Beyond T2 with three-electron density matrices: the methyl anion (CH₃⁻) with C–H at 2.3 Å, (8e, 7o)

The model geometry is C3v, with these bond lengths in Å: each C–H 1.14. Angle: H1–C–H2 100°. From there C–H1, C–H2 and C–H3 are set to 2.3 Å, the pieces moving rigidly. H is the Coulomb Hamiltonian of 8 electrons in the 7 natural orbitals of a ¹A′ CASSCF/6-31G solution, with 1 inner orbital (1 a′) kept full. This finite model is defined by its integrals in double precision, and its lower bounds say nothing about the continuum.

Orbitals (Cs labels; main atomic weights):
1 (a′): C 2s
2 (a′): σ(C–H1); H1 1s 41%, C 2p 37%
3 (a″): σ(C–H2, C–H3); H2/H3 1s 62%, C 2p 37%
4 (a′): σ(C–H); H 1s 59%, C 2p 38%
5 (a′): σ*(C–H); C 2p 60%, H 1s 37%
6 (a′): σ*(C–H1); C 2p 62%, H1 1s 25%
7 (a″): σ*(C–H2, C–H3); C 2p 62%, H2/H3 1s 37%

The determinant Φ with occupations |2222000⟩ lies at −39.0384 hartree. E is H's lowest singlet eigenvalue, in millihartree (mEh) from there, and −E will be called the correlation energy. How much of the gap that the two-electron conditions leave do the four three-electron conditions close, and which of them matter?

Energy bounds are rounded outwards (lower ones down, upper ones up). The gaps and percentages that follow come from the printed numbers, except the last sentence's shares, which are rounded to add up to 100%.

⟨H⟩ is linear in the one- and two-electron density matrices (the moments), so its minimum under conditions that every state obeys is a lower bound, here certified in interval arithmetic. The minimizing moments are called the optimum. With annihilators a, occupations n = a†a and their total N, ⟨B†B⟩ ≥ 0 for any linear combination B of monomials aa (D), a†a† (Q) or a†a (G). For aaa (T1) or a†aa (T2), the three-electron terms cancel in ⟨B†B + BB†⟩ ≥ 0. The moments are spin-invariant, and obey the sum rules ⟨X(N − 8)⟩ = ⟨XS_z⟩ = 0 for X = 1 or a†a.

Full CI (260 ¹A′ functions) gives a state Ψ with the leading weights |2222000⟩ 0.632, |2211101⟩ 0.060, |2121110⟩ 0.060, |2022020⟩ 0.039, |2202002⟩ 0.039, |2220200⟩ 0.037. Ψ proves E ≤ −218.408 and is numerically exact, so a lower bound's gap to that is its own slack. With two-electron moments alone:
conditions | E ≥ | gap | gap over −E | seconds
DQG | −239.2 | 20.792 | 9.5% | 0.2
DQG+T1 | −232.51 | 14.102 | 6.5% | 0.3
DQG+T1+T2 | −220.75 | 2.342 | 1.1% | 2.1

T1 and T2 each ask only that a sum of two squares be positive. With three-electron moments as further unknowns, each square can be held positive alone: ⟨B†B⟩ ≥ 0 for B of type aaa (D3) and a†a†a† (Q3), which add up to T1, and a†aa (E3) and a†a†a (F3), which add up to T2. The sum rules, now also with X = a†a†aa, tie the 56 electron triples to the 28 pairs. The unknowns grow from 365 to 3,903, and the new conditions are matrices of these sizes, by spatial symmetry.
operators | a′ | a″
D3, Q3, spin 1/2 | 60 | 52
D3, Q3, spin 3/2 | 15 | 20
E3, F3, spin 1/2 | 185 | 158
E3, F3, spin 3/2 | 75 | 72

Each line below adds some of them to DQG+T1+T2. An eigenvalue is the least value of a condition's mean square over B with coefficients of norm 1, and the last column has those below −10⁻⁵ of the conditions left out, at the optimum found. That optimum is uncertified. Its three-electron moments do not enter ⟨H⟩ and need not be unique, so one violated inequality can sometimes be mended at no cost, even where the whole condition cannot.
added | E ≥ | gap over −E | share of the DQG+T1+T2 gap closed | seconds | eigenvalues
D3 and Q3 | −220.73 | 1.1% | 0.9% | 39 | E3 −0.019, F3 −0.019
E3 | −219.634 | 0.56% | 48% | 44 | D3 −0.00015, Q3 −0.0042, F3 −0.0065
F3 | −218.961 | 0.25% | 76% | 47 | D3 −0.00087, Q3 −0.00012, E3 −0.0018
E3 and F3 | −218.755 | 0.16% | 85% | 56 | D3 −0.00005, Q3 −0.00009
all four | −218.732 | 0.15% | 86% | 68 | –

With D3 and Q3, the optimum violates F3, for example on orbitals 2 [σ(C–H1)], 3 [σ(C–H2, C–H3)], 4 [σ(C–H)], 6 [σ*(C–H1)] and 7 [σ*(C–H2, C–H3)]. Take B₁ = a†₄↑a†₆↑a₂↓, B₂ = a†₄↑a†₇↑a₃↓, B₃ = a†₃↑a†₄↑a₇↓ and B₄ = a†₂↑a†₄↑a₆↓.
rounded mean of | Ψ | optimum
B₁†B₁ = n₂↓(1−n₄↑)(1−n₆↑) = n₂↓ − n₂↓n₄↑ − n₂↓n₆↑ + n₂↓n₄↑n₆↑ | 0.0825 | 0.0862
B₂†B₂ = n₃↓(1−n₄↑)(1−n₇↑) | 0.0825 | 0.0862
B₃†B₃ = (1−n₃↑)(1−n₄↑)n₇↓ | 0.0131 | 0.0103
B₄†B₄ = (1−n₂↑)(1−n₄↑)n₆↓ | 0.0131 | 0.0103
B₁†B₂ = −(1−n₄↑)a†₂↓a†₇↑a₆↑a₃↓ | 0.0184 | 0.0162
B₁†B₃ = −(1−n₄↑)a†₂↓a†₃↑a₇↓a₆↑ | −0.0116 | −0.0123
B₁†B₄ = (1−n₄↑)a†₂↑a†₂↓a₆↓a₆↑ | −0.0285 | −0.0292
B₂†B₃ = (1−n₄↑)a†₃↑a†₃↓a₇↓a₇↑ | −0.0285 | −0.0292
B₂†B₄ = −(1−n₄↑)a†₂↑a†₃↓a₇↑a₆↓ | −0.0116 | −0.0123
B₃†B₄ = −(1−n₄↑)a†₂↑a†₇↓a₆↓a₃↑ | 0.0057 | −0.0010
For B = B₁ + B₂ + 2B₃ + 2B₄, the last column gives ⟨B†B⟩ = 0.0862 + 0.0862 + 4×0.0103 + 4×0.0103 + 2×0.0162 − 4×0.0123 − 4×0.0292 − 4×0.0292 − 4×0.0123 − 8×0.0010 = −0.0528, against 0.0314 in Ψ. T2 lets this pass, because the optimum's ⟨BB†⟩ is about 4.3, which makes up for it. Imposing this 4×4 block alone gains next to nothing.

With E3, the optimum violates F3, for example on orbitals 1 [C 2s], 2 [σ(C–H1)], 3 [σ(C–H2, C–H3)], 4 [σ(C–H)], 5 [σ*(C–H)], 6 [σ*(C–H1)] and 7 [σ*(C–H2, C–H3)]. Take B₁ = a†₃↑a†₇↓a₁↓, B₂ = a†₂↑a†₆↓a₁↓, B₃ = a†₁↑a†₅↓a₄↓ and B₄ = a†₁↑a†₂↓a₆↓, with B₂†B₄ = 0.
rounded mean of | Ψ | optimum
B₁†B₁ = n₁↓(1−n₃↑)(1−n₇↓) = n₁↓ − n₁↓n₃↑ − n₁↓n₇↓ + n₁↓n₃↑n₇↓ | 0.03833 | 0.03793
B₂†B₂ = n₁↓(1−n₂↑)(1−n₆↓) | 0.03833 | 0.03793
B₃†B₃ = (1−n₁↑)n₄↓(1−n₅↓) | 0.00343 | 0.00338
B₄†B₄ = (1−n₁↑)(1−n₂↓)n₆↓ | 0.00080 | 0.00133
B₁†B₂ = n₁↓a†₂↑a†₆↓a₇↓a₃↑ | −0.01043 | −0.01042
B₁†B₃ = a†₁↓a₇↓a₃↑a†₁↑a†₅↓a₄↓ = a†₁↑a†₁↓a†₅↓a₇↓a₄↓a₃↑ | −0.00485 | −0.00574
B₁†B₄ = a†₁↓a₇↓a₃↑a†₁↑a†₂↓a₆↓ = a†₁↑a†₁↓a†₂↓a₇↓a₆↓a₃↑ | 0.00016 | −0.00173
B₂†B₃ = a†₁↓a₆↓a₂↑a†₁↑a†₅↓a₄↓ = a†₁↑a†₁↓a†₅↓a₆↓a₄↓a₂↑ | −0.00485 | −0.00574
B₃†B₄ = −(1−n₁↑)a†₂↓a†₄↓a₆↓a₅↓ | −0.00008 | −0.00086
For B = B₁ + B₂ + 4B₃ + 4B₄, the last column gives ⟨B†B⟩ = 0.03793 + 0.03793 + 16×0.00338 + 16×0.00133 − 2×0.01042 − 8×0.00574 − 8×0.00173 − 8×0.00574 − 32×0.00086 = −0.00282, against 0.04460 in Ψ. T2 lets this pass, because the optimum's ⟨BB†⟩ is about 14, which makes up for it. Imposing this 4×4 block alone gains next to nothing.

The optima can be compared with Ψ. In this selection, n with no arrow counts both spins, and S is an orbital's spin.
rounded mean of | Ψ | all four | DQG+T1+T2 | DQG
n₁ | 1.984 | 1.984 | 1.983 | 1.955
n₂, n₃ | 1.743 | 1.742 | 1.737 | 1.729
n₄ | 1.704 | 1.703 | 1.699 | 1.686
n₅ | 0.290 | 0.292 | 0.296 | 0.318
n₆, n₇ | 0.267 | 0.269 | 0.274 | 0.292
a†₆↑a†₆↓a₂↓a₂↑ | −0.208 | −0.209 | −0.210 | −0.229
a†₅↑a†₅↓a₄↓a₄↑ | −0.196 | −0.197 | −0.198 | −0.200
a†₆↑a†₆↓a₄↓a₄↑ | −0.075 | −0.074 | −0.072 | −0.077
S₂·S₄ | −0.057 | −0.057 | −0.057 | −0.060
S₅·S₆ | −0.056 | −0.056 | −0.057 | −0.064

So −218.732 ≤ E ≤ −218.408. The three-electron conditions divide the gap by about 2.342/0.324 = 7.2, for 32 times the run time. What is left is the sum of the certificate's squares in Ψ. In the one found, before rounding, F3 holds 57%, E3 holds 40% and Q3 holds 3%.